The lowest band of a two-dimensional electron in a reversing magnetic field

H = −∂²/∂x² + (−i∂/∂y − A(x))² acts in the continuum plane. The field B = A′ is 1 for x < 0, −1 for 0 < x < 0.5 and 1 for x > 0.5, and A(0) = 0. Enclose E, the bottom of the spectrum.

Bounds are rounded outwards (lower ones down, upper ones up), and the least values of G and the parabolas' minima are rounded down. Gaps come from the printed numbers.

Here A = x, −x and x − 1 in turn. For ψ = e^(iky)f(x), the potential for f is (A − k)², with lowest level E(k). The commutator of the two velocities gives H ≥ B ≥ −1. Keeping some kinetic energy, H ≥ −0.51∂²/∂x² + 0.7B, a potential with steps 0.7, −0.7 and 0.7 whose spectrum starts above 0.503.

From above, take f = 25 − 4x² on −2.5 < x < 2.5, and 0 elsewhere.
x | ∫f² | ∫f′² | ∫Af² | ∫A²f²
−2.5 to 0 | 2500/3 | 1000/3 | −15625/24 | 15625/21
0 to 0.5 | 4564/15 | 8/3 | −1801/24 | 521/21
0.5 to 2.5 | 7936/15 | 992/3 | 704/15 | 10112/105
The best k is ⟨A⟩ ≈ −0.40749, with energy 0.4000 + 0.5191 − 0.1660, so E ≤ 0.754.

At k = −0.2, for any continuous F, expanding ∫(f′ + Ff)² ≥ 0 bounds E(k) by the least of G = F′ − F² + (A + 0.2)².
x | F | G | least
below −1.5 | −0.07 + 0.9x | 0.9351 + 0.526x + 0.19x² | 0.573
−1.5 to −1.25 | −0.1 + 0.88x | 0.91 + 0.576x + 0.2256x² | 0.542
−1.25 to −1 | −0.1 + 0.88x | 0.91 + 0.576x + 0.2256x² | 0.542
−1 to −0.75 | −0.1 + 0.88x | 0.91 + 0.576x + 0.2256x² | 0.559
−0.75 to −0.5 | −0.13 + 0.84x | 0.8631 + 0.6184x + 0.2944x² | 0.564
−0.5 to −0.25 | −0.17 + 0.76x | 0.7711 + 0.6584x + 0.4224x² | 0.547
−0.25 to 0 | −0.19 + 0.68x | 0.6839 + 0.6584x + 0.5376x² | 0.552
0 to 0.25 | −0.19 + 0.56x | 0.5639 − 0.1872x + 0.6864x² | 0.551
0.25 to 0.5 | −0.19 + 0.56x | 0.5639 − 0.1872x + 0.6864x² | 0.560
0.5 to 0.75 | −0.21 + 0.6x | 1.1959 − 1.348x + 0.64x² | 0.544
0.75 to 1 | −0.27 + 0.68x | 1.2471 − 1.2328x + 0.5376x² | 0.551
1 to 1.25 | −0.27 + 0.68x | 1.2471 − 1.2328x + 0.5376x² | 0.540
1.25 to 1.5 | −0.27 + 0.68x | 1.2471 − 1.2328x + 0.5376x² | 0.546
1.5 to 1.75 | −0.21 + 0.64x | 1.2359 − 1.3312x + 0.5904x² | 0.567
1.75 to 2 | 0.07 + 0.48x | 1.1151 − 1.6672x + 0.7696x² | 0.554
above 2 | −0.97 + x | 0.6991 + 0.34x | 1.379
So E(−0.2) ≥ 0.540, against an uncertified estimate of 0.608.

Outside −3 ≤ k ≤ 2.5, |A − k| ≥ 2.5 for 0 ≤ x ≤ 0.5. Any zero of A − k then has 2.5 magnetic lengths of uniform field on each side. Cut out with Neumann ends, that oscillator starts above 0.98|B|, and the potential is higher everywhere else, so E(k) ≥ 0.98. In between, E(k) − k² is a minimum of functions linear in k, so it's concave and lies above its chords. Fine step potentials bound E(k) at each node:
k | E(k) ≥ | parabola below E back to the last node (rounded) | its minimum
−3 | 0.999 | – | –
−2.2 | 0.997 | k² + 5.1975k + 7.5915 | 0.837 at −2.60
−1.4 | 0.936 | k² + 3.5238k + 3.9093 | 0.805 at −1.76
−0.6 | 0.661 | k² + 1.6563k + 1.2948 | 0.608 at −0.83
−0.36 | 0.612 | k² + 0.7558k + 0.7545 | 0.611 at −0.38
−0.3 | 0.608 | k² + 0.5933k + 0.6960 | 0.608 at −0.3
−0.2 | 0.608 | k² + 0.5000k + 0.6680 | 0.605 at −0.25
0 | 0.635 | k² + 0.3350k + 0.6350 | 0.606 at −0.17
0.5 | 0.811 | k² − 0.1480k + 0.6350 | 0.629 at 0.07
1.2 | 0.978 | k² − 1.4614k + 1.2917 | 0.757 at 0.73
1.8 | 0.998 | k² − 2.9667k + 3.0980 | 0.897 at 1.48
2.5 | 0.999 | k² − 4.2986k + 5.4954 | 0.875 at 2.15
The weakest stretch, −0.3 to −0.2, gives E ≥ 0.605.

Finite elements at k = −0.25 give E ≤ 0.607018. Adding nodes where the bound is weakest, with each E(k) bounded to five places:
nodes | weakest k | lower | gap/max abs(B) | seconds
2 | −0.25 | −6.6 | 7.2 | 0.9
4 | 1.18 | −0.8 | 1.4 | 1
7 | 0.46 | 0.42 | 0.19 | 2
11 | −0.36 | 0.6044 | 0.0026 | 3
15 | −0.25 | 0.606963 | 5.5e-5 | 4
With 15 nodes, the parabolas stay above the unrounded upper bound outside [−0.3, −0.2], so any minimizing k lies there.

At k = −0.25, ⟨x⟩ ≈ 0.25, ⟨(A − k)²⟩ ≈ 0.240 and E″ ≈ 0.94, and the regions hold 0.38533, 0.22934 and 0.38533 of the state (uncertified). The band dips at least 0.392 below the bulk Landau level 1.